The Jordan–Wigner solution of an XY model with three-spin terms on a pentagon

Each site has a spin ½ with Pauli matrices X, Y, Z, and a string is a product of these. Enclose the lowest eigenvalue E₀ of
  (a) H = 2X₁X₂ + 2X₂X₃ + 2X₃X₄ + 2X₄X₅ + 2X₁X₅ − Y₁Y₂ − Y₂Y₃ − Y₃Y₄ − Y₄Y₅ − Y₁Y₅ + X₁Z₂X₃ + X₂Z₃X₄ + X₃Z₄X₅ + X₁X₄Z₅ + Z₁X₂X₅
  (b) H = 2X₁X₂ + 2X₂X₃ + 2X₃X₄ + 2X₄X₅ + 2X₁X₅ − Y₁Y₂ − Y₂Y₃ − Y₃Y₄ − Y₄Y₅ − Y₁Y₅ − 2X₁Z₂X₃ − 2X₂Z₃X₄ − 2X₃Z₄X₅ − 2X₁X₄Z₅ − 2Z₁X₂X₅

Bounds, including intermediate ones, are rounded outwards (lower ones down, upper ones up). Percentages come from the rounded numbers as printed.

(a) Let aⱼ = Z₁⋯Zⱼ₋₁Xⱼ and bⱼ = Z₁⋯Zⱼ₋₁Yⱼ, which all anticommute and square to 1. The parity Π = Z₁Z₂Z₃Z₄Z₅ commutes with H. Then X₁X₂ = ia₂b₁, X₂X₃ = ia₃b₂, X₃X₄ = ia₄b₃, X₄X₅ = ia₅b₄, X₁X₅ = −ia₁b₅Π, Y₁Y₂ = ia₁b₂, Y₂Y₃ = ia₂b₃, Y₃Y₄ = ia₃b₄, Y₄Y₅ = ia₄b₅, Y₁Y₅ = −ia₅b₁Π, X₁Z₂X₃ = ia₃b₁, X₂Z₃X₄ = ia₄b₂, X₃Z₄X₅ = ia₅b₃, X₁X₄Z₅ = −ia₁b₄Π, Z₁X₂X₅ = −ia₂b₅Π. So H = Σ Mⱼₖ iaⱼbₖ in each sector. Rotating the a's and the b's separately makes M diagonal, so the levels are Σ ±ε over its singular values ε. The level −Σε has Π = sign det M, and each change of a sign flips Π.

For Π = 1, M = [[0, −1, 0, −1, −2], [2, 0, −1, 0, −1], [1, 2, 0, −1, 0], [0, 1, 2, 0, −1], [1, 0, 1, 2, 0]] and MMᵀ = [[6, 2, −1, 1, −2], [2, 6, 2, −1, 1], [−1, 2, 6, 2, −1], [1, −1, 2, 6, 2], [−2, 1, −1, 2, 6]], with characteristic polynomial x⁵ − 30x⁴ + 335x³ − 1650x² + 3025x = x(x² − 15x + 55)². Its roots x = ε² give
  ε² = 0, so ε = 0
  ε² = 15/2 − √5/2, so 2.526 < ε < 2.527, twice
  ε² = 15/2 + √5/2, so 2.935 < ε < 2.936, twice
As det M = 0, a zero mode fixes the parity at no cost. The lowest level is at least −2.527 − 2.527 − 2.936 − 2.936 = −10.926 and at most −10.922.

For Π = −1, M = [[0, −1, 0, 1, 2], [2, 0, −1, 0, 1], [1, 2, 0, −1, 0], [0, 1, 2, 0, −1], [−1, 0, 1, 2, 0]] and MMᵀ = [[6, 2, −3, −3, 2], [2, 6, 2, −3, −3], [−3, 2, 6, 2, −3], [−3, −3, 2, 6, 2], [2, −3, −3, 2, 6]], with characteristic polynomial x⁵ − 30x⁴ + 295x³ − 1050x² + 1265x − 484 = (x − 4)(x² − 13x + 11)². Its roots x = ε² give
  ε² = 4, so ε = 2
  ε² = 13/2 − 5√5/2, so 0.953 < ε < 0.954, twice
  ε² = 13/2 + 5√5/2, so 3.477 < ε < 3.478, twice
As det M = 22, the lowest mode must be excited. The lowest level is at least −0.954 − 2 − 3.478 − 3.478 + 0.953 = −8.957 and at most −8.953.

So −10.926 ≤ E₀ ≤ −10.922, and the ground state has Π = 1. The term-by-term bound, −20, is 83% deeper than this lower bound.

(b) For Π = 1, M = [[0, −1, 0, 2, −2], [2, 0, −1, 0, 2], [−2, 2, 0, −1, 0], [0, −2, 2, 0, −1], [1, 0, −2, 2, 0]] and MMᵀ = [[9, −4, −4, 4, 4], [−4, 9, −4, −4, 4], [−4, −4, 9, −4, −4], [4, −4, −4, 9, −4], [4, 4, −4, −4, 9]], with characteristic polynomial x⁵ − 45x⁴ + 650x³ − 2970x² + 325x − 9 = (x − 9)(x² − 18x + 1)². Its roots x = ε² give
  ε² = 9, so ε = 3
  ε² = 9 − 4√5, so 0.236 < ε < 0.237, twice
  ε² = 9 + 4√5, so 4.236 < ε < 4.237, twice
As det M = −3, the lowest mode must be excited. The lowest level is at least −0.237 − 3 − 4.237 − 4.237 + 0.236 = −11.475 and at most −11.471.

For Π = −1, M = [[0, −1, 0, −2, 2], [2, 0, −1, 0, −2], [−2, 2, 0, −1, 0], [0, −2, 2, 0, −1], [−1, 0, −2, 2, 0]] and MMᵀ = [[9, −4, 0, 0, −4], [−4, 9, −4, 0, 0], [0, −4, 9, −4, 0], [0, 0, −4, 9, −4], [−4, 0, 0, −4, 9]], with characteristic polynomial x⁵ − 45x⁴ + 730x³ − 5130x² + 14645x − 10201 = (x − 1)(x² − 22x + 101)². Its roots x = ε² give
  ε² = 1, so ε = 1
  ε² = 11 − 2√5, so 2.554 < ε < 2.555, twice
  ε² = 11 + 2√5, so 3.933 < ε < 3.934, twice
As det M = −101, no mode need be excited. The lowest level is at least −1 − 2.555 − 2.555 − 3.934 − 3.934 = −13.978 and at most −13.974.

So −13.978 ≤ E₀ ≤ −13.974, and the ground state has Π = −1. The term-by-term bound, −25, is 79% deeper than this lower bound.